Exactly solvable pieces for the mixed-spin (2, 1) Heisenberg model on the pendant-spin hyperkagome lattice, J = (1, 1)

Spins 2 (A sites) and 1 (B sites) sit on the infinite hyperkagome lattice with one extra site hanging from every site. Its 3D cell has twelve sites (A1 to A6, B1 to B6), and A4(0,1,0) is A4 shifted by (0,1,0) cells. Each cell's 18 bonds form two symmetry classes:
class 1, J₁ = 1: A1–A2, A1–A3, A1–A4, A1–A5, A2–A4(0,1,0), A2–A5, A2–A6(0,1,0), A3–A4, A3–A5(0,0,1), A3–A6(−1,0,0), A4–A6, A5–A6(−1,0,−1) (making a connected net)
class 2, J₂ = 1: A1–B1, A2–B3, A3–B5, A4–B4, A5–B2, A6–B6 (to the pendant sites, making dimers)
H = Σ J Sᵢ·Sⱼ counts each bond once, with ħ = 1. Bound the ground-state energy per site, e.

Decimal bounds are rounded outwards (lower ones down, upper ones up). Gaps and percentages come from the printed numbers.

Let cₖ be the mean of ⟨S·S⟩ over class k. The classes have 1 and 1/2 bonds per site, so e = c₁ + (1/2)c₂. An operator inequality on a small piece, averaged over its symmetry copies, constrains c₁ and c₂ in any state. Minimizing e under such constraints gives a lower bound. A piece's sites are numbered as listed, and a sum of spins shares its letter with its quantum number.

Single bonds allow −6 ≤ c₁ ≤ 4 for spins 2 and 2 and −3 ≤ c₂ ≤ 2 for spins 1 and 2, so e ≥ −15/2, with the optimum c = (−6, −3).

Stars.
(a) On the five-arm star {A1, B1, A2, A3, A4, A5}, K = S₂+…+S₆ and T = S₁+K give S₁·K = (1/2)T(T+1) − (1/2)K(K+1) − 3, with minimum −20 at (K, T) = (9, 7) (next −18 at (8, 6), then −16 at (7, 5)). Its bonds 1–3, 1–4, 1–5, 1–6 (class 1) and 1–2 (class 2) give 4c₁ + c₂ ≥ −20, which the last optimum's −27 violates.
By c₂ ≥ −3 and (a), e = (1/4)c₂ + (1/4)(4c₁ + c₂) ≥ −3/4 − 5 = −23/4, now at c = (−17/4, −3).

Simplices.
(b) On the triangle {A1, A2, A5}, T = S₁+S₂+S₃ gives S₁·S₂ + S₁·S₃ + S₂·S₃ = (1/2)T(T+1) − 9, with minimum −9 at T = 0 (next −8 at 1, then −6 at 2). Its three bonds of class 1 give 3c₁ ≥ −9, which the last optimum's −51/4 violates.
By c₂ ≥ −3 and (b), e = (1/2)c₂ + (1/3)(3c₁) ≥ −3/2 − 3 = −9/2, now at c = (−3, −3).

Pieces with weighted inner bonds.
(c) On the 6-site piece {A1, B1, A2, A5, A3, A4}, K = S₃+S₄, L = S₅+S₆, M = S₂+K+L and T = S₁+M give 3S₁·M + 2S₅·S₆ + 2S₃·S₄ = (3/2)T(T+1) − (3/2)M(M+1) + L(L+1) + K(K+1) − 33, with minimum −48 at (K, L, M, T) = (2, 2, 5, 3), (2, 3, 6, 4) and (3, 3, 7, 5) (next −46), up to swapping like groups of sites. Its bonds 1–3, 1–4, 1–5, 1–6, 3–4, 5–6 (class 1) and 1–2 (class 2), counted with their weights, give 16c₁ + 3c₂ ≥ −48, which the last optimum's −57 violates.
By c₂ ≥ −3 and (c), e = (5/16)c₂ + (1/16)(16c₁ + 3c₂) ≥ −15/16 − 3 = −63/16, now at c = (−39/16, −3).

Trial states give upper bounds.
Point the spins in a plane, with A1 at 0°, A2 at 120°, A3 at 120°, A4 at 240°, A5 at 240°, A6 at 0°, B1 at 180°, B2 at 60°, B3 at 300°, B4 at 60°, B5 at 300°, B6 at 180° in every cell. Then c₁ = 4cos 120° and c₂ = 2cos 180°, so e ≤ −3.
Put A4, A5, B1, B3, B5 and B6 down and A1, A2, A3, A6, B2 and B4 up in every cell. Then 8 of 12 and 6 of 6 bonds are antiparallel, so c = (−4/3, −2) and e ≤ −7/3 < −2.3333.
On each antiparallel bond, with i up and j down, now apply exp(−2iθ SˣᵢSʸⱼ), and write s = sin θ, u = cos θ. These gates commute, and a partner of spin S shortens a site's mean spin by u^(2S). Summing 2S over a site's partners gives m = 10 (A1, A2, A3, A6), 18 (A4, A5) and 4 (B1, B2, B3, B4, B5, B6). With g = uᵐ⁻¹, a gated bond's ⟨S·S⟩ is multiplied by gᵢgⱼ + s(gᵢ + gⱼ), and any other's by u^(2S) for each partner that its ends don't share:
  c₁ = (4/3)u¹² − (8/3)u²⁶ − (8/3)su⁹ − (8/3)su¹⁷
  c₂ = −(4/3)u¹² − (2/3)u²⁰ − 2su³ − (4/3)su⁹ − (2/3)su¹⁷
At s = 0.1, c ≈ (−1.584456, −2.243881) and e ≤ −2.7063.

Each row keeps the pieces above it, except in the last column. Gaps run from the exact fractions above to the −3 of the coplanar state, relative to its magnitude.
pieces added | inequalities kept for these pieces (the strongest for each left side) | e ≥ | gap | e ≥ from these and single bonds
single bonds | 4 | −7.5000 | 150% | −7.5000
stars | 5 | −5.7500 | 92% | −5.7500
simplices | 1 | −4.5000 | 50% | −4.5000
pieces with weighted inner bonds | 22 | −3.9375 | 31% | −3.9375
Of the inequalities kept in all rows together, 25 aren't printed above, as no bound in the table needs them.

So −3.9375 ≤ e ≤ −3.0000. The coplanar state, with c = (−2, −2), leaves slack 1 in c₂ ≥ −3 and 10 in (c). Multiplied by 5/16 and 1/16, that is 33% and 67% of the gap of 15/16. With e ≤ −3, the inequalities above force −3.000 ≤ c₁ ≤ −1.500; c₂ ≤ 0.000.

Varying J₂ alone also uses:
  16c₁ ≥ −42, from weights 3 (1–2, 1–3, 1–4, 1–5) and 2 (2–3, 4–5) on the bow tie {A1, A2, A5, A3, A4}
The bound is then a broken line:
J₂ | optimal c | e ≥
0 to 3/8 | (−21/8, −2) | −21/8 − J₂
3/8 to 2 | (−39/16, −3) | −39/16 − (3/2)J₂